A metal ion with 5 nuclei, in a field

An electron spin 1/2 has H = 100 Sᶻ + Σ A S·I (model values, MHz) with 1 × ⁵⁹Co (I = 7/2, A = 15) and 4 × ¹⁹F (I = 1/2, A = 3). Bound the lowest energy E at M = Sᶻ + Σ Iᶻ = −4, 0 and 3.

Bounds are rounded outwards (lower ones down, upper ones up), and the pieces' minima and the coefficients in Hψ/ψ are rounded down. Gains and percentages come from the printed bounds.

A star of bonds has no sign problem, so by Perron–Frobenius each group's total spin K is maximal in the lowest state, K = (7/2, 2). Give each a piece A S·K + βSᶻ − μm, with m = Sᶻ + Kᶻ. These sum to H − μM if Σβ = 100 + μ, and then E ≥ μM + the sum of their minima. Their lower Breit–Rabi levels are −A/4 − μm − ½√(A²(K+½)² + 2Aβm + β²), or AK/2 ± β/2 − μm in the stretched states m = ±(K+½). With μ = 0, β = (85, 15) gives E ≥ −71.712 − 10.952 = −82.664 at every M.

Barta's bound is E ≥ min Hψ/ψ for any ψ > 0, with the off-diagonal elements made negative. View a group as 2K qubits with n up, and take ψ = Π zⁿ. To the diagonal energy, flip-flops add −Σ|A|z(2K − n)/2 with the electron up, and −Σ|A|n/(2z) with it down.

M = −4. The basis state Sᶻ = −1/2, Kᶻ = (−3/2, −2) gives E ≤ −(100 − 15×3/2 − 3×2)/2 = −35.75. With μ = −9.7 the minima are:
  A = 15, β = 92.9, at m = −3: −3.75 − 29.1 − ½√(60² − 8361 + 92.9²) ≥ −63.953
  A = 3, β = −2.6, at m = −5/2 (stretched): 3 + 1.3 − 24.25 ≥ −19.950
So E ≥ −63.953 − 19.950 + 38.8 = −45.103. With z = (1.3, 0.13), Hψ/ψ is at least:
  electron up, Σn = 1: −48.28 + 17.25n₁ + 1.695n₂, least at (0, 1): −46.585
  electron down, Σn = 2: −20.75 − 13.27n₁ − 13.039n₂, least at (2, 0): −47.29
So E ≥ −47.29 by Barta. Diagonalizing 5 states certifies [−45.0769, −45.0768], with ⟨Kᶻ⟩ ≈ (−1.63, −1.99).

M = 0. The basis state Sᶻ = −1/2, Kᶻ = (5/2, −2) gives E ≤ −(100 + 15×5/2 − 3×2)/2 = −65.75. With μ = −5 the minima are:
  A = 15, β = 91, at m = 2: −3.75 + 10 − ½√(60² + 5460 + 91²) ≥ −59.593
  A = 3, β = 4, at m = −5/2 (stretched): 3 − 2 − 12.5 ≥ −11.500
So E ≥ −59.593 − 11.500 = −71.093. With z = (2.6, 1), Hψ/ψ is at least:
  electron up, Σn = 5: −121.75 + 27n₁ + 3n₂, least at (1, 4): −82.75
  electron down, Σn = 6: −20.75 − 10.385n₁ − 3n₂, least at (6, 0): −83.06
So E ≥ −83.06 by Barta. Diagonalizing 10 states certifies [−71.0545, −71.0544], with ⟨Kᶻ⟩ ≈ (2.44, −1.98).

M = 3. The basis state Sᶻ = −1/2, Kᶻ = (7/2, 0) gives E ≤ −(100 + 15×7/2)/2 = −76.25. With μ = −1.43 the minima are:
  A = 15, β = 75.57, at m = 3: −3.75 + 4.29 − ½√(60² + 6801.3 + 75.57²) ≥ −62.927
  A = 3, β = 23, at m = −1/2: −0.75 − 0.715 − ½√(7.5² − 69 + 23²) ≥ −12.826
So E ≥ −62.927 − 12.826 − 4.29 = −80.043. With z = (6.29, 35.4), Hψ/ψ is at least:
  electron up, Σn = 8: −521.875 + 54.675n₁ + 54.6n₂, least at (4, 4): −84.775
  electron down, Σn = 9: −20.75 − 8.693n₁ − 1.543n₂, least at (7, 2): −84.687
So E ≥ −84.775 by Barta. Diagonalizing 7 states certifies [−79.0636, −79.0635], with ⟨Kᶻ⟩ ≈ (3.47, 0.02).

Each bound's distance from the upper end of E's enclosure, relative to that end's gain below the basis state. The last two bounds optimize a log ψ that is quadratic in the n's:
M | gain | pieces | Barta | quadratic, lower | quadratic, upper
−4 | 9.3268 | 0.28% | 24% | −45.0769 (<0.01%) | −45.0768 (<0.01%)
0 | 5.3044 | 0.73% | 226% | −71.0547 (<0.01%) | −71.0544 (<0.01%)
3 | 2.8135 | 35% | 203% | −79.30 (8.4%) | −79.0630 (0.018%)